Delsarte–Yudin and Cohn–Woo three-point bounds for 48 particles on the sphere S⁴ with the Coulomb repulsion 1/r

N = 48 classical particles lie on the unit sphere in ℝ⁵, and r is the chord between two. The energy E sums 1/r over all 1128 pairs, and E₀ is its minimum.

Bounds are rounded outwards (lower ones down, upper ones up). The percentages that pairs and triples leave or close come from the printed bounds.

With t = x·y = 1 − r²/2, a pair has f(t) = 1/(2 − 2t)^(1/2). The zonal polynomials of S⁴ are P₁ = t, P₂ = (5t² − 1)/4, P₃ = (7t³ − 3t)/4, P₄ = (21t⁴ − 14t² + 1)/8, P₅ = (33t⁵ − 30t³ + 5t)/8, P₆ = (429t⁶ − 495t⁴ + 135t² − 5)/64, … By the addition theorem, each structure factor S_k = 1 + (1/24) Σ_pairs P_k(t) is a sum of squares. For h = Σ c_k P_k,
E = 1152 c₀ − 24 h(1) + Σ_pairs (f − h) + 24 Σ_(k≥1) c_k S_k,
so E₀ ≥ 1152 c₀ − 24 h(1) if h ≤ f and c₁, c₂, … ≥ 0.

Where should h touch f? The uniform moments are ⟨t^j⟩ = 0, 1/5, 0, 3/35, 0, 1/21, … If S₁ to S_m vanished, a particle's 47 partners would have Σ t^j = 48⟨t^j⟩ − 1 = −1, 43/5, −1, 109/35, −1, 9/7, … up to j = m. Rule m, the Gauss or Radau quadrature for these sums, puts w partners at each root t of a polynomial. As f's derivatives are nonnegative, its Hermite interpolant there is an h ≤ f. Each has c_k ≥ 0, and proves E₀ ≥ 24 Σ w f. The last column is the rule's own 1 + Σ w P_(m+1)(t), which no real configuration can make negative. All entries are calculated from the unrounded t and w.
m | polynomial | t (w) | f(t) | lower bound | S_(m+1)
1 | 47t + 1 | −0.021 (47) | 0.6997 | 789.2 | −11
2 | (t + 1)(115t − 19) | −1 (7.52), 0.165 (39.48) | 0.5000, 0.7739 | 823.5 | −11
3 | 105t² + 10t − 19 | −0.476 (22.05), 0.380 (24.95) | 0.5821, 0.8983 | 845.93 | −3.8
4 | (t + 1)(133t² − 18t − 19) | −1 (2.04), −0.316 (25.09), 0.452 (19.87) | 0.5000, 0.6163, 0.9549 | 850.97 | −3.1
5 | 98t³ + 35t² − 32t − 5 | −5/7 (8.07), −1/7 (22.87), 1/2 (16.06) | 0.5401, 0.6614, 1.000 | 853.109 | 0.25
At m = 6 the rule needs w = −0.32 at t = −1. Rule 5 has S₇ = 4.0, S₈ = 1.8, S₉ = −1.3, S₁₀ = 0.82, S₁₁ = 1.4. Imposing S_k ≥ 0 up to k = 20 gives 853.285.

For an explicit h of degree 5, round the nodes to −0.7, −0.7, −0.1, −0.1, 0.5, 0.5 (doubled where h is tangent). Calculated unrounded and shown to 6 decimals, f's divided differences are
order 0: 0.542326, 0.542326, 0.6742, 0.6742, 1, 1
order 1: 0.159508, 0.21979, 0.306454, 0.543, 1
order 2: 0.10047, 0.144442, 0.394243, 0.761666
order 3: 0.073286, 0.208168, 0.612372
order 4: 0.112401, 0.336837
order 5: 0.18703
h = 0.542326 + 0.159508(t + 0.7) + 0.10047(t + 0.7)² + 0.073286(t + 0.7)²(t + 0.1) + 0.112401(t + 0.7)²(t + 0.1)² + 0.18703(t + 0.7)²(t + 0.1)²(t − 0.5)
= 0.706895 + 0.349367t + 0.246078t² + 0.249388t³ + 0.318134t⁴ + 0.18703t⁵
= 0.783379 + 0.500779 P₁ + 0.366534 P₂ + 0.239666 P₃ + 0.121194 P₄ + 0.045341 P₅.
Here f − h = (t + 0.7)²(t + 0.1)²(t − 0.5)² f⁽⁶⁾(ξ)/720 ≥ 0, h(1) = 2.05689 and E₀ ≥ 853.08.

Could real particles follow rule 5? Call its shells A, B, C. The polynomials ℓ_a = Σ ℓ_ak P_k that are 1 on shell a and 0 on the others are 0.1853 − 0.5147 P₁ + 1.1529 P₂, 0.4278 − 0.5833 P₁ − 2.1778 P₂, 0.3869 + 1.098 P₁ + 1.0248 P₂. Sums of their products would be uniform averages, so a pair in shell c, at t, would carry 48 Σ ℓ_ak ℓ_bk P_k(t)/n_k − ℓ_a(1)δ_bc − ℓ_b(1)δ_ac triangles with the other sides a and b, where n_k = 1, 5, 14 counts harmonics. The table uses the unrounded t and ℓ, and takes each triangle on one of its sides.
ab on c | Gram determinant | count
AA on A | −1.259 | −0.048
AB on A | −0.187 | 0.741
AC on A | 0.24 | 6.378
BB on A | 0.42 | 12.756
BC on A | 0.321 | 9.37
CC on A | −0.367 | 0.315
BB on B | 0.933 | 9.333
BC on B | 0.73 | 8.031
CC on B | 0.408 | 4.724
CC on C | 0.5 | 8.179
The count is negative for AA on A. The count is positive, although a negative determinant forbids the triangle, for AB on A and CC on A.

For three distinct particles x, y, z let u = x·y, v = x·z, p = y·z − uv and q = (1 − u²)(1 − v²). The zonal polynomials of the azimuths about x become Q₀ = 1, Q₁ = p, Q₂ = (4p² − q)/3, Q₃ = 2p³ − pq, Q₄ = (16p⁴ − 12p²q + q²)/5, Q₅ = (16p⁵ − 16p³q + 3pq²)/3, … Averaged over triples, M_k[i, j] = 46⟨u^i v^j Q_k⟩ + ⟨u^(i+j) (1 − u²)^k⟩ is positive semidefinite, by the same addition theorem, and the Gram determinant requires q ≥ p². A semidefinite program adds this up to total degree D, and interval arithmetic verifies its bound.
D | moments | nearest shells t (w) with w > 0.06, uncertified | lower bound | seconds
10 | 66 | −0.76 (5.4), −0.43 (7.5), −0.08 (18.7), 0.51 (15.4) | no gain | 0.7
12 | 101 | −0.76 (5.7), −0.41 (7.5), −0.16 (2.1), −0.07 (16.3), 0.51 (15.3) | 853.291 | 3.7
14 | 146 | …, −0.27 (4.6), −0.06 (15.6), 0.26 (0.4), 0.51 (15), 0.61 (0.1) | 853.320 | 3.4
16 | 203 | …, −0.41 (6.6), −0.15 (12.4), 0.03 (6.8), 0.27 (0.6), 0.51 (14.7) | 853.370 | 42

The best of 1000 numerical descents has, numerically, 25 kinds of site, with t from −0.847 to 0.616. Its verified energy gives 853.370 ≤ E₀ ≤ 853.757. Random positions average 902.40, so the correlation energy (the amount that the upper bound saves) is 48.64. Pairs alone leave 0.97% of the correlation energy. Triples close 0% of that at D = 10, 1.3% at D = 12, 7.4% at D = 14 and 18.0% at D = 16, leaving 0.80%.

At D = 16 the gain over pairs (uncertified) falls to 94% without q ≥ p², 93% without M₀, 26% without M₁, 32% without M₂, 31% without M₃, 67% without M₄ and 51% without M₅. These tests don't cover the other constraints. S₁ to S₉ are 0, 0, 0, 0.0029, 0, 0.75, 3.2, 1.4, 0.11 in the relaxed optimum (where 0 means under 10⁻⁴) and 3.4×10⁻⁸, 0.00033, 0.00088, 0.0048, 0.037, 1.1, 2.8, 0.98, 0.52 in the trial. On the trial, the certificate's slack comes from penalized triangles (25%), M₅ (24%), M₄ (17%), M₂ (11%), M₃ (8%), M₆ (7%) and smaller terms (8%). No pair's slack can exceed the gap, so interval bounds on it show that a ground state has every r ≥ 0.32.